Power iteration with two-sided bounds for the five-state quantum Potts model on an open chain of three sites

The bonds ⟨ij⟩ are 1–2, 2–3. Each site has one of five colours. A bond with equal colours has energy J, and each change of one site's colour has amplitude −h. Enclose the lowest eigenvalue E₀ for
  (a) J = 4; h = 1
  (b) J = 6; h = 1
  (c) J = 2; h = 3 on site 2 and 2 elsewhere

Bounds are rounded outwards (lower ones down, upper ones up). Percentages come from the rounded numbers as printed.

(a) No off-diagonal element is positive, so by Perron–Frobenius some ground state is nonnegative and has every symmetry. Up to the site permutation (1 3), and renaming the colours, the amplitudes (with their weights) are ψ₁ on AAA (5), ψ₂ on AAB (40), ψ₃ on ABA (20), ψ₄ on ABC (60). The weight w counts the configurations that share an amplitude. H is symmetric for the squared norm Σ wψ², and ⟨H⟩ = Σ wψ(Hψ)/Σ wψ². On the amplitudes, H acts as
  (Hψ)₁ = 8ψ₁ − 8ψ₂ − 4ψ₃
  (Hψ)₂ = −ψ₁ − ψ₃ − 6ψ₄
  (Hψ)₃ = −ψ₁ − 2ψ₂ − 3ψ₃ − 6ψ₄
  (Hψ)₄ = −4ψ₂ − 2ψ₃ − 6ψ₄

For any positive ψ, E₀ lies between the least and the greatest ratio Hψ/ψ (Collatz–Wielandt), taken entry by entry. A well-chosen constant minus H amplifies the ground state. Apply 6 − H repeatedly, removing common factors. Each row gives valid bounds, rounded outwards, with the first entry that sets each, and the best are kept:
ψ | Hψ | least ratio | greatest ratio
(1, 1, 1, 1) | (−4, −8, −12, −12) | −12.0000 (ψ₃) | −4.0000 (ψ₁)
(5, 7, 9, 9) | (−52, −68, −100, −100) | −11.1112 (ψ₃) | −9.7142 (ψ₂)
(41, 55, 77, 77) | (−420, −580, −844, −836) | −10.9611 (ψ₃) | −10.2439 (ψ₁)
(333, 455, 653, 649) | (−3588, −4880, −7096, −7020) | −10.8668 (ψ₃) | −10.7252 (ψ₂)
The last ψ has ⟨H⟩ = −460822580/42635685 ≤ −10.8083.

Hence −10.8668 ≤ E₀ ≤ −10.8083, a gap of 0.54% of the trial energy's depth below the best unsymmetrized configuration (at 0). Numerically (uncertified) E₀ ≈ −10.8086, so the lower bound has over 99% of the slack.

(b) Now
  (Hψ)₁ = 12ψ₁ − 8ψ₂ − 4ψ₃
  (Hψ)₂ = −ψ₁ + 2ψ₂ − ψ₃ − 6ψ₄
  (Hψ)₃ = −ψ₁ − 2ψ₂ − 3ψ₃ − 6ψ₄
  (Hψ)₄ = −4ψ₂ − 2ψ₃ − 6ψ₄

Apply 9 − H repeatedly:
ψ | Hψ | least ratio | greatest ratio
(1, 1, 1, 1) | (0, −6, −12, −12) | −12.0000 (ψ₃) | 0.0000 (ψ₁)
(3, 5, 7, 7) | (−32, −42, −76, −76) | −10.8572 (ψ₃) | −8.4000 (ψ₂)
(59, 87, 139, 139) | (−544, −858, −1484, −1460) | −10.6763 (ψ₃) | −9.2203 (ψ₁)
The last ψ has ⟨H⟩ = (−160480 − 2985840 − 4125520 − 12176400)/(17405 + 302760 + 386420 + 1159260) ≤ −10.4232.

Hence −10.6763 ≤ E₀ ≤ −10.4232, a gap of 2.4% of the trial energy's depth below the best unsymmetrized configuration (at 0). Numerically E₀ ≈ −10.4295, so the lower bound has 98% of the slack.

(c) Now
  (Hψ)₁ = 4ψ₁ − 16ψ₂ − 12ψ₃
  (Hψ)₂ = −2ψ₁ − 7ψ₂ − 2ψ₃ − 15ψ₄
  (Hψ)₃ = −3ψ₁ − 4ψ₂ − 9ψ₃ − 12ψ₄
  (Hψ)₄ = −10ψ₂ − 4ψ₃ − 14ψ₄

Apply 3 − H repeatedly:
ψ | Hψ | least ratio | greatest ratio
(1, 1, 1, 1) | (−24, −26, −28, −28) | −28.0000 (ψ₃) | −24.0000 (ψ₁)
(27, 29, 31, 31) | (−728, −784, −848, −848) | −27.3549 (ψ₃) | −26.9629 (ψ₁)
(809, 871, 941, 941) | (−21992, −23712, −25672, −25648) | −27.2817 (ψ₃) | −27.1841 (ψ₁)
The last ψ has ⟨H⟩ = −2846316840/104456525 ≤ −27.2488.

Hence −27.2817 ≤ E₀ ≤ −27.2488, a gap of 0.12% of the trial energy's depth below the best unsymmetrized configuration (at 0). Numerically E₀ ≈ −27.24884, so the lower bound has over 99% of the slack.